Can one electron bind four equal nuclei as an irregular cluster? Bounding the critical charge with a few certificates

An electron moves around these fixed nuclei, whose positions in bohr are R times these (x, y, z):
  1: charge 1 at (−0.8, 0, 0.1)
  2: charge 1 at (0.1, 0.5, −0.1)
  3: charge 1 at (0.7, −0.1, 0.2)
  4: charge 1 at (−0.1, −0.3, −0.2)
E(R) is the ground-state energy. In atomic units, without the constant repulsion between the nuclei, H = −∇²/2 + V, where V is the sum over the nuclei of −(charge)/(distance from the nucleus). Write Δ for ∇².

The nuclei repel with an energy C/R, where C, the sum of their inverse distances at R = 1, is just over 6.244. If every nucleus has charge Z ≤ 2 instead, and all distances are divided by Z, the total energy is Z²(E(R) + ZC/R). An atom and bare nuclei far apart have −Z²/2. So the shape is bound only if
  ZC < −R(E(R) + 1/2).
Variational calculations with many Gaussians find the right side largest near R = 3.1, where E ≈ −1.7627 makes it 3.914 (computed). So the condition can be met up to about Z = 0.627. The task is to prove, without a basis set, that the right side is at most K = 4.04 for every R up to 10.

A few values of R are enough. With lengths in units of R, R²H is the kinetic energy plus R times a fixed potential, so R²E(R) is a minimum of linear functions of R. It is therefore concave, and lies above its chords. It is 0 at R = 0. The claim is that it lies above the parabola −R²/2 − KR. If a proved bound E ≥ e puts it above by a margin
  m = R²(1/2 + e) + KR,
call √(2m) that point's radius. The chord between two points R₁ < R₂ stays above the parabola if R₂ − R₁ is at most the sum of their radii, since the tangent from each point touches the parabola one radius away. So it is enough to cover the range from 0 to 10 with intervals of these radii, the last of them centred at 10 or beyond.

The local energy of φ = exp(−S) is
  W = Hφ/φ = V + ΔS/2 − |∇S|²/2.
For any state ψ, integration by parts gives ⟨ψ|H − W|ψ⟩ = ∫|∇ψ − ψ∇φ/φ|²/2 ≥ 0, so E ≥ inf W (Barta's inequality). Here S must be finite inside the region. It may have cusps, but no kink across a surface, which would add a delta function to W. “Proved” means that W ≥ the bound was verified for all configurations by interval arithmetic on boxes, with 1/r as a coordinate far away, and with each pole bounded through its coefficient. Proved bounds on E, and their radii, are rounded down.

Terms that are alike share a coefficient, and are written as sums:
  Σ is over all the nuclei
  Σ_A is over nucleus 1
  Σ_B is over nucleus 2
  Σ_C is over nucleus 3
  Σ_D is over nucleus 4
  Σ_K is over the pair (1, 4), 0.82R apart
  Σ_L is over the pair (2, 4), 0.83R apart
  Σ_N is over the pair (3, 4), 0.92R apart
  Σ_O is over the pair (1, 2), 1.0R apart
  Σ_T is over the triple (2, 3, 4)
  Σ_U is over the triple (1, 2, 4)
Inside a sum, a, b and d are the electron's distances from the first, second and third nucleus. So |∇a| = 1 and Δa = 2/a, and c = ∇a·∇b is the cosine of the angle between the directions to the two nuclei. Also r² = x² + y² + z².

Each new term in S comes from a scan of simple ones, with constants sized from the charges and the variational calculation at that R. Every candidate in turn is added, with all the coefficients roughly optimized, and one is picked by how much of the gap to the computed E it closes, with a penalty for its length. The other candidates shown are sampled afterwards, favouring those that gain, but leaving out any that beat it or nearly tie.

Round 1. Try R = 1. There E ≈ −3.71 (computed), which would allow a radius of 1.3. With only the terms Σ_A(a), Σ_B(a), Σ_C(a) and Σ_D(a), S loses too much of the margin. Try about 80 candidates for another term, including these:
  term | best bound | radius
  ln(Σ(exp(−1.2a))) | −3.85 | 1.2
  ln(0.7 Σ_A(exp(−0.5a)) + Σ_B(exp(−0.5a)) + Σ_C(exp(−0.5a)) + Σ_D(exp(−0.5a))) | −3.90 | 1.1
  ln(Σ(1/(2 + a)²)) | −4.09 | 0.95
Keep ln(Σ(exp(−1.2a))).
With S = 0.09 Σ_A(a) + 0.2 Σ_B(a) + 0.1 Σ_C(a) + 0.26 Σ_D(a) − 1.4 ln(Σ(exp(−1.2a))), E ≥ −3.87 is proved.
So m = 1²(1/2 − 3.87) + 4.04×1 ≈ 0.670, and the radius is at least 1.15, which reaches from 0 to 2.15. The intervals now reach R = 2.15.

Round 2. Step beyond the intervals by about the last radius, and try R = 3. There E ≈ −1.805 (computed), which would allow a radius of 0.87. The terms so far give at best −1.909 (computed), which loses too much of the margin. Try about 300 candidates for another term, including these:
  term | best bound | radius
  Σ_C(ln(3 + a)) | −1.909 | none
  ln(Σ_A(exp(−0.8a)) + Σ_B(exp(−0.8a)) + Σ_C(exp(−0.8a)) + 2 Σ_D(exp(−0.8a))) | −1.875 | none
  Σ_O(1/(a + b)) | −1.907 | none
Keep ln(Σ_A(exp(−0.8a)) + Σ_B(exp(−0.8a)) + Σ_C(exp(−0.8a)) + 2 Σ_D(exp(−0.8a))). That is still too low, so try about 300 candidates for another term, including these:
  term | best bound | radius
  x/√(2 + r²) | −1.875 | none
  Σ_U(1/(a + b + d)) | −1.868 | none
  ln(Σ_A(exp(−1.2a)) + 0.5 Σ_B(exp(−1.2a)) + Σ_C(exp(−1.2a)) + Σ_D(exp(−1.2a))) | −1.860 | none
  x/√(0.5 + r²) | −1.875 | none
Keep ln(Σ_A(exp(−1.2a)) + 0.5 Σ_B(exp(−1.2a)) + Σ_C(exp(−1.2a)) + Σ_D(exp(−1.2a))). That is still too low, so try about 300 candidates for another term, including these:
  term | best bound | radius
  ln(Σ(1/(10 + a²))) | −1.852 | none
  Σ_T(abd/(a + b + d)³) | −1.850 | none
  Σ_N(ab/(0.3 + a + b)) | −1.857 | none
Keep Σ_T(abd/(a + b + d)³). That is still too low, so try about 270 candidates for another term, including these:
  term | best bound | radius
  ln(Σ_A(exp(−2a)) + 1.5 Σ_B(exp(−2a)) + Σ_C(exp(−2a)) + Σ_D(exp(−2a))) | −1.845 | 0.17
  Σ_D(1/(2 + a²)) | −1.846 | 0.11
  1/(0.5 + r²) | −1.850 | none
Keep ln(Σ_A(exp(−2a)) + 1.5 Σ_B(exp(−2a)) + Σ_C(exp(−2a)) + Σ_D(exp(−2a))). That is still too low, so try about 290 candidates for another term, including these:
  term | best bound | radius
  Σ_K((a − b)⁴) | −1.845 | 0.17
  Σ_C(1/(5 + a²)) | −1.845 | 0.17
  Σ_L(1/(a + b)) | −1.839 | 0.37
  Σ_N((a − b)²/(a + b)²) | −1.845 | 0.17
Keep Σ_L(1/(a + b)). That is still too low, so try about 260 candidates for another term, including these:
  term | best bound | radius
  xy/(5 + r²) | −1.839 | 0.37
  ln(Σ(1/(1 + a²))) | −1.837 | 0.42
  y²/√(2 + r²) | −1.839 | 0.37
Keep ln(Σ(1/(1 + a²))). That still loses over half of the margin, but S has reached its limit of 11 terms.
With S = 0.086 Σ_A(a) + 0.123 Σ_B(a) + 0.074 Σ_C(a) − 0.02 Σ_D(a) − 0.632 ln(Σ(exp(−1.2a))) − 1.6 ln(Σ_A(exp(−0.8a)) + Σ_B(exp(−0.8a)) + Σ_C(exp(−0.8a)) + 2 Σ_D(exp(−0.8a))) + 0.46 ln(Σ_A(exp(−1.2a)) + 0.5 Σ_B(exp(−1.2a)) + Σ_C(exp(−1.2a)) + Σ_D(exp(−1.2a))) − 1.9 Σ_T(abd/(a + b + d)³) + 0.05 ln(Σ_A(exp(−2a)) + 1.5 Σ_B(exp(−2a)) + Σ_C(exp(−2a)) + Σ_D(exp(−2a))) + 0.2 Σ_L(1/(a + b)) + 0.03 ln(Σ(1/(1 + a²))), E ≥ −1.839 is proved.
So m = 3²(1/2 − 1.839) + 4.04×3 ≈ 0.0690, and the radius is at least 0.37, which reaches from 2.63 to 3.37. That leaves a hole between 2.15 and 2.63.

Round 3. Try R = 2.4, inside the hole. There E ≈ −2.114 (computed), which would allow a radius of 0.89. The terms so far lose over half of the margin, but S has reached its limit of 11 terms.
With S = 0.09 Σ_A(a) + 0.12 Σ_B(a) + 0.077 Σ_C(a) − 0.02 Σ_D(a) − 0.78 ln(Σ(exp(−1.2a))) − 1.5 ln(Σ_A(exp(−0.8a)) + Σ_B(exp(−0.8a)) + Σ_C(exp(−0.8a)) + 2 Σ_D(exp(−0.8a))) + 0.4 ln(Σ_A(exp(−1.2a)) + 0.5 Σ_B(exp(−1.2a)) + Σ_C(exp(−1.2a)) + Σ_D(exp(−1.2a))) − 2 Σ_T(abd/(a + b + d)³) + 0.05 ln(Σ_A(exp(−2a)) + 1.5 Σ_B(exp(−2a)) + Σ_C(exp(−2a)) + Σ_D(exp(−2a))) + 0.1 Σ_L(1/(a + b)) + 0.06 ln(Σ(1/(1 + a²))), E ≥ −2.158 is proved.
So m = 2.4²(1/2 − 2.158) + 4.04×2.4 ≈ 0.146, and the radius is at least 0.54, which reaches from 1.86 to 2.94. The intervals now reach R = 3.37.

Round 4. Step beyond the intervals by about the last radius, and try R = 3.8. There E ≈ −1.523 (computed), which would allow a radius of 1.1. The terms so far lose over half of the margin, but S has reached its limit of 11 terms.
With S = 0.08 Σ_A(a) + 0.128 Σ_B(a) + 0.07 Σ_C(a) + 0.03 Σ_D(a) − 0.512 ln(Σ(exp(−1.2a))) − 1.45 ln(Σ_A(exp(−0.8a)) + Σ_B(exp(−0.8a)) + Σ_C(exp(−0.8a)) + 2 Σ_D(exp(−0.8a))) + 0.4 ln(Σ_A(exp(−1.2a)) + 0.5 Σ_B(exp(−1.2a)) + Σ_C(exp(−1.2a)) + Σ_D(exp(−1.2a))) − 1.3 Σ_T(abd/(a + b + d)³) + 0.05 ln(Σ_A(exp(−2a)) + 1.5 Σ_B(exp(−2a)) + Σ_C(exp(−2a)) + Σ_D(exp(−2a))) + 0.4 Σ_L(1/(a + b)) + 0.02 ln(Σ(1/(1 + a²))), E ≥ −1.559 is proved.
So m = 3.8²(1/2 − 1.559) + 4.04×3.8 ≈ 0.0600, and the radius is at least 0.34, which reaches from 3.46 to 4.14. That leaves a hole between 3.37 and 3.46.

Round 5. Try R = 3.4, inside the hole. There E ≈ −1.649 (computed), which would allow a radius of 0.95. The terms so far lose over half of the margin, but S has reached its limit of 11 terms.
With S = 0.08 Σ_A(a) + 0.122 Σ_B(a) + 0.077 Σ_C(a) + 0.007 Σ_D(a) − 0.654 ln(Σ(exp(−1.2a))) − 1.5 ln(Σ_A(exp(−0.8a)) + Σ_B(exp(−0.8a)) + Σ_C(exp(−0.8a)) + 2 Σ_D(exp(−0.8a))) + 0.48 ln(Σ_A(exp(−1.2a)) + 0.5 Σ_B(exp(−1.2a)) + Σ_C(exp(−1.2a)) + Σ_D(exp(−1.2a))) − 2 Σ_T(abd/(a + b + d)³) + 0.06 ln(Σ_A(exp(−2a)) + 1.5 Σ_B(exp(−2a)) + Σ_C(exp(−2a)) + Σ_D(exp(−2a))) + 0.26 Σ_L(1/(a + b)) + 0.03 ln(Σ(1/(1 + a²))), E ≥ −1.685 is proved.
So m = 3.4²(1/2 − 1.685) + 4.04×3.4 ≈ 0.0374, and the radius is at least 0.27, which reaches from 3.13 to 3.67. The intervals now reach R = 4.14.

Round 6. Step beyond the intervals by about the last radius, and try R = 4.4. There E ≈ −1.372 (computed), which would allow a radius of 1.3. The terms so far lose over half of the margin, but S has reached its limit of 11 terms.
With S = 0.07 Σ_A(a) + 0.114 Σ_B(a) + 0.065 Σ_C(a) + 0.04 Σ_D(a) − 0.42 ln(Σ(exp(−1.2a))) − 1.5 ln(Σ_A(exp(−0.8a)) + Σ_B(exp(−0.8a)) + Σ_C(exp(−0.8a)) + 2 Σ_D(exp(−0.8a))) + 0.4 ln(Σ_A(exp(−1.2a)) + 0.5 Σ_B(exp(−1.2a)) + Σ_C(exp(−1.2a)) + Σ_D(exp(−1.2a))) − Σ_T(abd/(a + b + d)³) + 0.05 ln(Σ_A(exp(−2a)) + 1.5 Σ_B(exp(−2a)) + Σ_C(exp(−2a)) + Σ_D(exp(−2a))) + 0.5 Σ_L(1/(a + b)) + 0.01 ln(Σ(1/(1 + a²))), E ≥ −1.409 is proved.
So m = 4.4²(1/2 − 1.409) + 4.04×4.4 ≈ 0.178, and the radius is at least 0.59, which reaches from 3.81 to 4.99. The intervals now reach R = 4.99.

Round 7. Step beyond the intervals by about the last radius, and try R = 5.5. There E ≈ −1.177 (computed), which would allow a radius of 1.9. The terms so far lose over half of the margin, but S has reached its limit of 11 terms.
With S = 0.06 Σ_A(a) + 0.1 Σ_B(a) + 0.06 Σ_C(a) + 0.052 Σ_D(a) − 0.21 ln(Σ(exp(−1.2a))) − 1.54 ln(Σ_A(exp(−0.8a)) + Σ_B(exp(−0.8a)) + Σ_C(exp(−0.8a)) + 2 Σ_D(exp(−0.8a))) + 0.3 ln(Σ_A(exp(−1.2a)) + 0.5 Σ_B(exp(−1.2a)) + Σ_C(exp(−1.2a)) + Σ_D(exp(−1.2a))) − Σ_T(abd/(a + b + d)³) + 0.03 ln(Σ_A(exp(−2a)) + 1.5 Σ_B(exp(−2a)) + Σ_C(exp(−2a)) + Σ_D(exp(−2a))) + 0.9 Σ_L(1/(a + b)) + 0.02 ln(Σ(1/(1 + a²))), E ≥ −1.215 is proved.
So m = 5.5²(1/2 − 1.215) + 4.04×5.5 ≈ 0.591, and the radius is at least 1.08, which reaches from 4.42 to 6.58. The intervals now reach R = 6.58.

Round 8. Step beyond the intervals by about the last radius, and try R = 7.5. There E ≈ −0.977 (computed), which would allow a radius of 2.6.
With S = 0.04 Σ_A(a) + 0.066 Σ_B(a) + 0.04 Σ_C(a) + 0.06 Σ_D(a) + 0.195 ln(Σ(exp(−1.2a))) − 1.9 ln(Σ_A(exp(−0.8a)) + Σ_B(exp(−0.8a)) + Σ_C(exp(−0.8a)) + 2 Σ_D(exp(−0.8a))) + 0.3 ln(Σ_A(exp(−1.2a)) + 0.5 Σ_B(exp(−1.2a)) + Σ_C(exp(−1.2a)) + Σ_D(exp(−1.2a))) − 0.2 Σ_T(abd/(a + b + d)³) − 0.04 ln(Σ_A(exp(−2a)) + 1.5 Σ_B(exp(−2a)) + Σ_C(exp(−2a)) + Σ_D(exp(−2a))) + 1.5 Σ_L(1/(a + b)) + 0.01 ln(Σ(1/(1 + a²))), E ≥ −1.007 is proved.
So m = 7.5²(1/2 − 1.007) + 4.04×7.5 ≈ 1.78, and the radius is at least 1.88, which reaches from 5.62 to 9.38. The intervals now reach R = 9.38.

Round 9. The end of the range needs a certificate of its own, so try R = 10. There E ≈ −0.853 (computed), which would allow a radius of 3.2.
With S = 0.035 Σ_A(a) + 0.05 Σ_B(a) + 0.03 Σ_C(a) + 0.05 Σ_D(a) + 0.39 ln(Σ(exp(−1.2a))) − 2 ln(Σ_A(exp(−0.8a)) + Σ_B(exp(−0.8a)) + Σ_C(exp(−0.8a)) + 2 Σ_D(exp(−0.8a))) + 0.3 ln(Σ_A(exp(−1.2a)) + 0.5 Σ_B(exp(−1.2a)) + Σ_C(exp(−1.2a)) + Σ_D(exp(−1.2a))) + Σ_T(abd/(a + b + d)³) − 0.1 ln(Σ_A(exp(−2a)) + 1.5 Σ_B(exp(−2a)) + Σ_C(exp(−2a)) + Σ_D(exp(−2a))) + 2 Σ_L(1/(a + b)), E ≥ −0.881 is proved.
So m = 10²(1/2 − 0.881) + 4.04×10 ≈ 2.30, and the radius is at least 2.14, which reaches from 7.86 to 12.14. The intervals now reach R = 12.14.

These 9 certificates prove E(R) ≥ −1/2 − 4.04/R for all R ≤ 10. So at none of those sizes can one electron bind this shape if 0.648 ≤ Z ≤ 2, where the lower end is just over K/C. In particular, H₄³⁺ is not bound in this shape at any of these sizes.